Two spin-½ fermions in a quartic double well, in one dimension

Two spin-½ fermions (ħ = m = 1) move in the continuum on the whole line, in the potential v(x) = 0.05x⁴ − 0.1x². They have the Rydberg-dressed repulsion w(r) = 2/[1 + (r/2)⁶]. E is the lowest singlet, and E′ the lowest triplet.

Bounds, including those on v and orbital energies, are rounded outwards (lower ones down, upper ones up). Gaps come from the printed numbers.

Cutting the line at ±5 with Neumann conditions can only lower E, and v ≥ 28.750 outside. With one or two particles out there, their repulsion dropped and the rest bounded as below, the energy is at least 0.160 + 28.750 = 28.910 or 2 × 28.750 = 57.500. So a lower bound for |x| < 5 holds on the whole line, up to 28.910.

Inside the cuts, orbitals 1 to 5 have energies of at least 0.160, 0.674, 1.452, 2.357, 3.367. Dropping w gives E ≥ 2 × 0.160 = 0.320.

A preliminary trial state gives E ≤ 1.5. Bazley's inequality w ≥ P[P(w + c)⁻¹P]⁻¹P − c holds for any projection P and shift c > 0. If P keeps the orbital products with energy under the cutoff 1.5 + c, all others stay at or above 1.5, and a finite matrix gives the bound. For the orbitals (1,1) alone, ⟨w⟩ ≈ 1.662 would become 1/0.53148 − 0.5 ≈ 1.382 at c = 0.5. The cutoff 2 keeps (1,1), (1,2), (1,3) and (2,2), where 1/(w + 0.5) ≈ [[0.531, 0, −0.181, −0.202], [0, 0.466, 0, 0], [−0.181, 0, 0.766, 0.355], [−0.202, 0, 0.355, 0.833]]. From unrounded entries and orbital energies, H becomes [[1.957, 0, 0.331, 0.376], [0, 2.483, 0, 0], [0.331, 0, 2.791, −0.635], [0.376, 0, −0.635, 2.413]], which gives 1.448. The final trial state's main configurations in the first eight orbitals have these uncertified weights.
orbitals | energy | in that matrix's lowest state | in the final trial state
(1,1) | 2 × 0.160 = 0.320 | 0.4913 | 0.5241
(2,2) | 2 × 0.674 = 1.348 | 0.3162 | 0.2892
(1,3) | 0.160 + 1.452 = 1.612 | 0.1925 | 0.1693
(2,4) | 0.674 + 2.357 = 3.031 | left out | 0.0083
(3,3) | 2 × 1.452 = 2.904 | left out | 0.0064
(1,5) | 0.160 + 3.367 = 3.527 | left out | 0.0009
(3,5) | 1.452 + 3.367 = 4.819 | left out | 0.0008
all others | – | under 0.0005 | 0.0010

Rayleigh–Ritz with walls at ±5 gives upper bounds, and gaps are relative to w's effect, 1.17.
c | cutoff | Neumann states | lower | upper | gap | time
0.5 | 2 | 4 | 1.448 | 1.536 | 7.5% | 30 ms
3 | 4.5 | 11 | 1.4897 | 1.4979 | 0.70% | 30 ms
7 | 8.5 | 28 | 1.49090 | 1.49119 | 0.025% | 40 ms
15 | 16.5 | 70 | 1.490996 | 1.491010 | 0.0012% | 40 ms
So 1.490996 ≤ E ≤ 1.491010. The trial state has ⟨w⟩ ≈ 0.604 and largest natural occupations 1.398, 0.595, 0.004, 0.002.

The same method encloses the other state.
state | bound without w (inside the cuts) | main orbitals and weight | lower | upper | minus E
lowest triplet | 0.834 | (1,2), 82% | 1.5366113 | 1.5366137 | [0.0456013, 0.0456177]

Other repulsions give:
w | E | E′ − E
0.2/[1 + (r/2)⁶] | [0.48355, 0.48356] | [0.44811, 0.44814]
0.5/[1 + (r/2)⁶] | [0.71593, 0.71594] | [0.34844, 0.34846]
1/[1 + (r/2)⁶] | [1.05398, 1.05400] | [0.20013, 0.20016]
3/[1 + (r/2)⁶] | [1.72277, 1.72278] | [0.01040, 0.01043]